⁴⁵Sc in the f7/2–p3/2 shell model with a contact force, spin 1/2

⁴⁵Sc is modelled as one proton and four neutrons outside an inert ⁴⁰Ca core, in the finite basis of the orbits 0f7/2 and 1p3/2 at ε = 0 and 2.1 MeV. They interact only through the contact force −C b³ δ(r₁ − r₂), for oscillator orbitals of length b, with C = 40 MeV for pairs of isospin 0 and 50 MeV for isospin 1. Bound E, the lowest of the 31 levels with spin I = 1/2.

Bounds are rounded outwards (lower ones down, upper ones up). Gaps come from the printed numbers.

Diagonal elements of the interaction V, in MeV:
f7/2–f7/2, J = 0…7: −2.43, −1.02, −0.58, −0.48, −0.28, −0.46, −0.14, −0.79
f7/2–p3/2, J = 2…5: −0.38, −0.42, −0.03, −0.73 (T = 0) and −0.70, 0, −0.22, 0 (T = 1)
p3/2–p3/2, J = 0…3: −1.80, −0.86, −0.36, −0.86
Between J = 0 pairs in f7/2, p3/2, V ≈ [−2.43, −0.97; −0.97, −1.80].

Average over all determinants of protons (f7/2)¹, neutrons (f7/2)⁴. Pair counts times means of the unrounded V, isospin 0 then 1, are 2.25·(−0.649) + 7.75·(−0.347) for f7/2–f7/2. With Σε = 0, this centroid, taken without regard to spin, is −4.15.

H is the sum over 10 pairs of V + (ε₁ + ε₂)/4, whose lowest eigenvalues, with their (J, T), are at least −2.874 (0, 1), −1.156 (1, 0), −0.826 (2, 1) and −0.794 (7, 0). So E ≥ 10·(−2.874) ≥ −28.74. By Sasaki's bound one pair state holds at most (5 − 1)/2 = 2 pairs, so filling the multiplets gives E ≥ 6·(−2.874) + 4·(−1.156) ≥ −21.87.

Minimizing ⟨H⟩ over two-body density matrices that obey necessary conditions gives a lower bound. Coupled to good angular momentum, the matrix has 30 entries, with ⟨I²⟩ = 3/4 and ⟨T²⟩ ≥ 15/4. D, Q and G require ⟨O†O⟩ ≥ 0 for O = aa, a†a† and a†a, and T1 and T2 require ⟨O†O + OO†⟩ ≥ 0 for a†a†a† and a†a†a, in blocks labelled by the rank and isospin of O. Where a row's optimum clearly violates a block not yet imposed, one is named. The last row gives up isospin averaging, to fix exactly Z = 1 valence proton.
conditions | blocks, largest size | E ≥ | gap | violated eigenvalue | time
D | 12, 3 | −19.13 | 1250% | G(1, 0): −0.48 | 10 ms
DQ | 24, 3 | −19.13 | 1250% | G(1, 0): −0.48 | 20 ms
DG | 28, 4 | −9.75 | 405% | T2(9/2, 1/2): −0.034 | 20 ms
DQG | 40, 4 | −9.75 | 405% | T2(9/2, 1/2): −0.034 | 30 ms
+T1 | 58, 12 | −9.75 | 405% | T2(9/2, 1/2): −0.034 | 70 ms
+T2 | 79, 34 | −9.21 | 356% | – | 0.2 s
+sharp Z | 86, 68 | −7.90 | 238% | – | 3 s
From above, diagonalization (579 states, 50 ms) gives −5.26. So −7.90 ≤ E ≤ −5.26 MeV, with the lower bound from the +sharp Z row, whose own certificate isn't printed. Gaps to that upper bound are shares of 1.11 MeV, the trial state's gain below the centroid.

In the trial state, the DQG certificate's squares make up its gap of 4.49 MeV (G 87%, D 13%). Of its 16 G blocks, these matter most. Listed, from unrounded values, are the lowest eigenvalue at the DQ optimum, the MeV lost if the block is dropped, its squares' value in the trial state, and the main transitions in its leading square.
block | eigenvalue | loss | value | transitions
(3, 0) | −0.48 | 1.0 | 1.12 | 68% p3/2→p3/2, 32% f7/2→f7/2
(5, 0) | −0.35 | 0.94 | 0.96 | 53% f7/2→f7/2, 43% p3/2→f7/2
(7, 0) | −0.23 | 0.72 | 1.58 | 100% f7/2→f7/2
(2, 0) | −0.35 | 0.18 | 0.18 | 86% p3/2→f7/2, 14% f7/2→p3/2
(1, 0) | −0.48 | 0.064 | 0.06 | 96% p3/2→p3/2, 4% f7/2→f7/2

The orbits' occupations (uncertified), and the number of pairs in the fullest J = 0 isotriplet:
optimum | f7/2 | p3/2 | pairs
DQ | 3.71 | 1.29 | 6.30
DQG | 4.72 | 0.28 | 2.18
+T1 | 4.72 | 0.28 | 2.18
+T2 | 4.78 | 0.22 | 2.08
diagonalization | 4.86 | 0.14 | 0.35

With ⟨H⟩ ≤ −5.26 added, the last rung proves that the lowest state has, on average, 3.04 to 5.00 nucleons in f7/2 and 0.00 to 1.96 in p3/2.